³⁴Si in the d5/2–s1/2–d3/2 shell model with a surface delta force, spin 6

³⁴Si is modelled as six protons outside an inert ²⁸O core, in the finite basis of the orbits 0d5/2, 1s1/2 and 0d3/2 at ε = 0, 3.5 and 6 MeV. They interact only through the surface delta force −4πA δ(Ω₁₂), with all radial integrals set to 1 and A = 0.5 MeV. Bound E, the lowest of the 8 levels with spin I = 6.

Bounds are rounded outwards (lower ones down, upper ones up). Gaps come from the printed numbers, and each set of other percentages is rounded to sum to 100%, counting any unlisted rest.

Diagonal elements of the interaction V, in MeV:
d5/2–d5/2, J = 0, 2, 4: −1.50, −0.34, −0.14
d5/2–s1/2, J = 2, 3: −0.60, 0
d5/2–d3/2, J = 1…4: 0, −0.17, 0, −0.57
s1/2–s1/2, J = 0: −0.50
s1/2–d3/2, J = 1, 2: 0, −0.40
d3/2–d3/2, J = 0, 2: −1.00, −0.20
Between J = 0 pairs in d5/2, s1/2, d3/2, V ≈ [−1.50, −0.87, −1.22; −0.87, −0.50, −0.71; −1.22, −0.71, −1.00].

Average over all determinants of (d5/2)⁶. Pair counts times means of the unrounded V are 15·(−0.300) for d5/2–d5/2. With Σε = 0, this centroid, taken without regard to spin, is −4.50.

H is the sum over 15 pairs of V + (ε₁ + ε₂)/5, whose lowest eigenvalues are at least −2.301 (J = 0), −0.957 (J = 2), −0.238 (J = 4) and 0.313 (J = 2). So E ≥ 15·(−2.301) ≥ −34.52. By Yang's bound one pair state holds at most 6·8/(2·12) = 2 pairs, so filling the multiplets gives E ≥ 2·(−2.301) + 10·(−0.957) + 3·(−0.238) ≥ −14.89.

Minimizing ⟨H⟩ over two-body density matrices that obey necessary conditions gives a lower bound. Coupled to good angular momentum, the matrix has 30 entries, with ⟨I²⟩ = 42 (which fixes the spin only on average). D, Q and G require ⟨O†O⟩ ≥ 0 for O = aa, a†a† and a†a, and T1 and T2 require ⟨O†O + OO†⟩ ≥ 0 for a†a†a† and a†a†a, in blocks labelled by the rank of O. Where a row's optimum clearly violates a block not yet imposed, one is named.
conditions | blocks, largest size | E ≥ | gap | violated eigenvalue | time
D | 5, 5 | −10.373 | 526% | G(1): −1.4 | 10 ms
DQ | 10, 5 | −7.543 | 432% | G(1): −2.0 | 20 ms
DG | 11, 8 | 2.798 | 87% | Q(0): −0.17 | 30 ms
DQG | 16, 8 | 3.661 | 59% | T2(1/2): −0.26 | 30 ms
+T1 | 22, 10 | 5.242 | 5.9% | T2(1/2): −0.024 | 50 ms
+T2 | 29, 32 | 5.342 | 2.6% | – | 0.1 s
From above, diagonalization (9 states, 4 ms) gives 5.420. So 5.342 ≤ E ≤ 5.420 MeV, with the lower bound from the +T2 row, whose own certificate isn't printed. Gaps to that upper bound are shares of 3.00 MeV, the depth of V's lowest eigenvalue.

In the trial state, the DQG certificate's squares make up its gap of 1.759 MeV (G 87%, Q 9%, D 4%). Of its 6 G blocks, these matter most. Listed, from unrounded values, are the lowest eigenvalue at the DQ optimum, the MeV lost if the block is dropped, its squares' value in the trial state, and the main transitions in its leading square.
block | eigenvalue | loss | value | transitions
(1) | −2.00 | 4.3 | 1.19 | 34% d3/2→d3/2, 33% d5/2→d5/2, 13% d3/2→s1/2
(2) | −0.82 | 0.40 | 0.32 | 60% d3/2→d5/2, 25% d5/2→d5/2, 12% s1/2→d5/2

The orbits' occupations (uncertified), and the number of pairs in the fullest J = 0 state:
optimum | d5/2 | s1/2 | d3/2 | pairs
DQ | 3.00 | 1.00 | 2.00 | 6.00
DQG | 4.34 | 0.57 | 1.09 | 0.51
+T1 | 3.96 | 0.99 | 1.04 | 0.33
+T2 | 3.98 | 0.97 | 1.04 | 0.34
diagonalization | 3.98 | 1.00 | 1.02 | 0.33

The lowest level of each of these spins, with the same H, has these two lower bounds and upper bound:
I | DQG | +T2 | E ≤
0 | −4.95 | −4.87 | −4.86
2 | −3.75 | −3.47 | −1.37
4 | −0.88 | −0.10 | 1.35
6 | 3.66 | 5.34 | 5.42
Above the I = 0 level, I = 2 lies at 1.39 to 3.50, I = 4 lies at 4.76 to 6.22 and I = 6 lies at 10.20 to 10.29 MeV.